The saturation field of the spin-3/2 Heisenberg chain with single-ion anisotropy

Each site n ∈ ℤ has a spin Sₙ of length 3/2 (ħ = 1), and

H = H₀ − h Sᶻ_total, with H₀ = Σₙ [Sₙ·Sₙ₊₁ + 0.25 (Sᶻₙ)²].

Bracket h_sat, the least h at which the polarized state is a ground state.

Upper bounds are rounded up, after adding a tiny safety margin.

The polarized state has ⟨H₀⟩ = 9/4 + 0.25 × 9/4 = 2.8125 per site. A magnon (one spin lowered by a step) of momentum k costs h + T(k), with T(k) = −3.5 + 3 cos k.

With u = cos k, h + T = h + 3u − 3.5. This is h − 0.5 at k = 0 and h − 6.5 at k = π. Over all k, the largest root in h occurs at k = π. Below it a magnon lowers the energy, so h_sat ≥ h₁ = 6.5, where h + T = 3(u + 1).

For each spin let ν = s − Sᶻ and β = S⁺/√(2s). Then, summing the quadratic form over sites, H = const + β†(h + T)β + V, with

V = Σₙ [νₙνₙ₊₁ + (h − 2.75) νₙ(νₙ − 1)/3].

At h = 6.5, with |A|² = A†A, β†(h + T)β = Σₙ [(1/2) |S⁺ₙ + S⁺ₙ₊₁|²]. Every part is nonnegative at h₁, so h_sat = h₁ exactly.

For comparison, H is the sum of the translates of

K = S₁·S₂ + (1/8) [(Sᶻ₁)² + (Sᶻ₂)²] − h[(1/2) (Sᶻ₁ + Sᶻ₂)],

whose polarized state lies below all its states with 1, 2, 3 and 4 magnons beyond h ≈ 6.50000, 5.353, 4.180 and 2.677 respectively (no larger number needs more than the highest of these), so h_sat ≤ 6.50001.

With coupling g on (Sᶻₙ)², the cluster S₁…S₄ confirms each h₁ as h_sat to 0.00001:

g | h₁ | reached at
−0.25 | 5.5 | k = π
0.125 | 6.25 | k = π
0.375 | 6.75 | k = π
0.5 | 7 | k = π
0.75 | 7.5 | k = π
1 | 8 | k = π